Ising model on the square-octagon lattice: how to share the energy among clusters

The infinite square-octagon lattice consists of the integer points (x, y) with exactly one coordinate divisible by 3, with metric R² = x² + y². Each site has a spin σ = ±1, and H = Σ J σᵢσⱼ, counting each pair once, with couplings labelled by symmetry class.

class | R² | example | pairs per site
1 | 1 | (1,0) to (2,0) | 1/2
2 | 2 | (1,0) to (0,1) | 1
3 | 4 | (−1,0) to (1,0) | 1/2
4 | 5 | (2,0) to (0,1) | 2

Bound the ground-state energy per site, E₀, for (J₁, J₂, J₃, J₄) = (4, 2, 1, 2) and (2, 1, 1, 1).

With spatial averages C = ⟨σᵢσⱼ⟩, the energy per site is E = (1/2)J₁C₁ + J₂C₂ + (1/2)J₃C₃ + 2J₄C₄. If a cluster's energy ε averages to E over its symmetry images, then E₀ ≥ min ε. Equal shares divide each coefficient by the number of such terms in the cluster. Optimized shares, from a linear program, move weight between terms that are congruent under the lattice's symmetries. Consistent marginals also allow differences of congruent products that are not in H, which average to zero too. Every bound is checked exactly on all states. The clusters need not be nested, and a site's letter also stands for its value.

sites | cluster | terms in C₁, C₂, C₃, C₄ | states up to symmetry
4 | a (0,−1), b (1,0), c (2,0), d (0,1) | 1, 2, 1, 2 | 12
6 | a (0,−1), b (−2,0), c (−1,0), d (1,0), e (2,0), f (0,1) | 2, 4, 2, 4 | 30
8 | a (0,−2), b (0,−1), c (−2,0), d (−1,0), e (1,0), f (2,0), g (0,1), k (0,2) | 4, 4, 2, 8 | 55
10 | a (0,−1), b (3,−1), c (−2,0), d (−1,0), e (1,0), f (2,0), g (4,0), k (5,0), l (0,1), m (3,1) | 3, 8, 4, 8 | 336
12 | a (0,−2), b (3,−2), c (0,−1), d (3,−1), e (−1,0), f (1,0), g (2,0), k (4,0), l (0,1), m (3,1), o (0,2), p (3,2) | 5, 8, 4, 12 | 1120

The 4-site cluster can be checked by hand. The table below lists its states up to symmetry and a flip of all spins, with their sums of the terms in C₁, C₂, C₃, C₄, and their energies.
For (4, 2, 1, 2), equal shares for (C₁, C₂, C₃, C₄) are (2, 1, 1/2, 2), which gives ε₁ ≥ −7/2.
For (2, 1, 1, 1), equal shares are (1, 1/2, 1/2, 1), which gives ε₂ ≥ −3/2.

abcd | sums of its terms | 2ε₁ | 2ε₂
++++ | 1, 2, 1, 2 | 17 | 9
+++− | 1, 0, −1, 0 | 3 | 1
++−+ | −1, 2, 1, −2 | −7 | −3
++−− | −1, 0, −1, 0 | −5 | −3
+−++ | −1, −2, 1, 2 | 1 | 1
+−−+ | 1, −2, 1, −2 | −7 | −3

For (4, 2, 1, 2), take σ = −1 only where x ≡ 0 mod 3 (4-site cell). Its moments (C₁, C₂, C₃, C₄) are (1, −1, 1, −1), so E₀ ≤ −7/2. The table gives a lowest state of each cluster under equal shares, and its lower bounds. Gaps, in brackets, are relative to the ordering energy (a uniformly random configuration’s energy minus this one’s), 7/2. Consistent marginals gain nothing over optimized shares on these clusters. An entry “same” repeats the bound to its left.

sites | lowest state | equal | optimized
4 | ++−+ | −7/2 | same
6 | +−+−−+ | −4 (14%) | −7/2
8 | ++−−−−++ | −7/2 | same
10 | ++−+−−+−++ | −14/3 (33%) | −7/2
12 | ++++−−−−++++ | −7/2 | same

So E₀ = −7/2. On 6 sites equal shares pick +−+−−+, which, averaged over the cluster's symmetries, gives ⟨af⟩ = 1 but ⟨cd⟩ = −1, although these are congruent.

For (2, 1, 1, 1), take the structure found for (4, 2, 1, 2). Its moments are (1, −1, 1, −1), so E₀ ≤ −3/2. Gaps, in brackets, are relative to the ordering energy, 3/2. Consistent marginals gain nothing over optimized shares on these clusters.

sites | lowest state | equal | optimized
4 | ++−+ | −3/2 | same
6 | +−+−−+ | −2 (33%) | −3/2
8 | +++−−+−+ | −3/2 | same
10 | ++−+−−+−++ | −7/3 (56%) | −3/2
12 | +−−++−+−−++− | −5/3 (11%) | −3/2

So E₀ = −3/2.

The linear programs for the two largest clusters took 0.08 s on 10 sites and 0.2 s on 12 sites.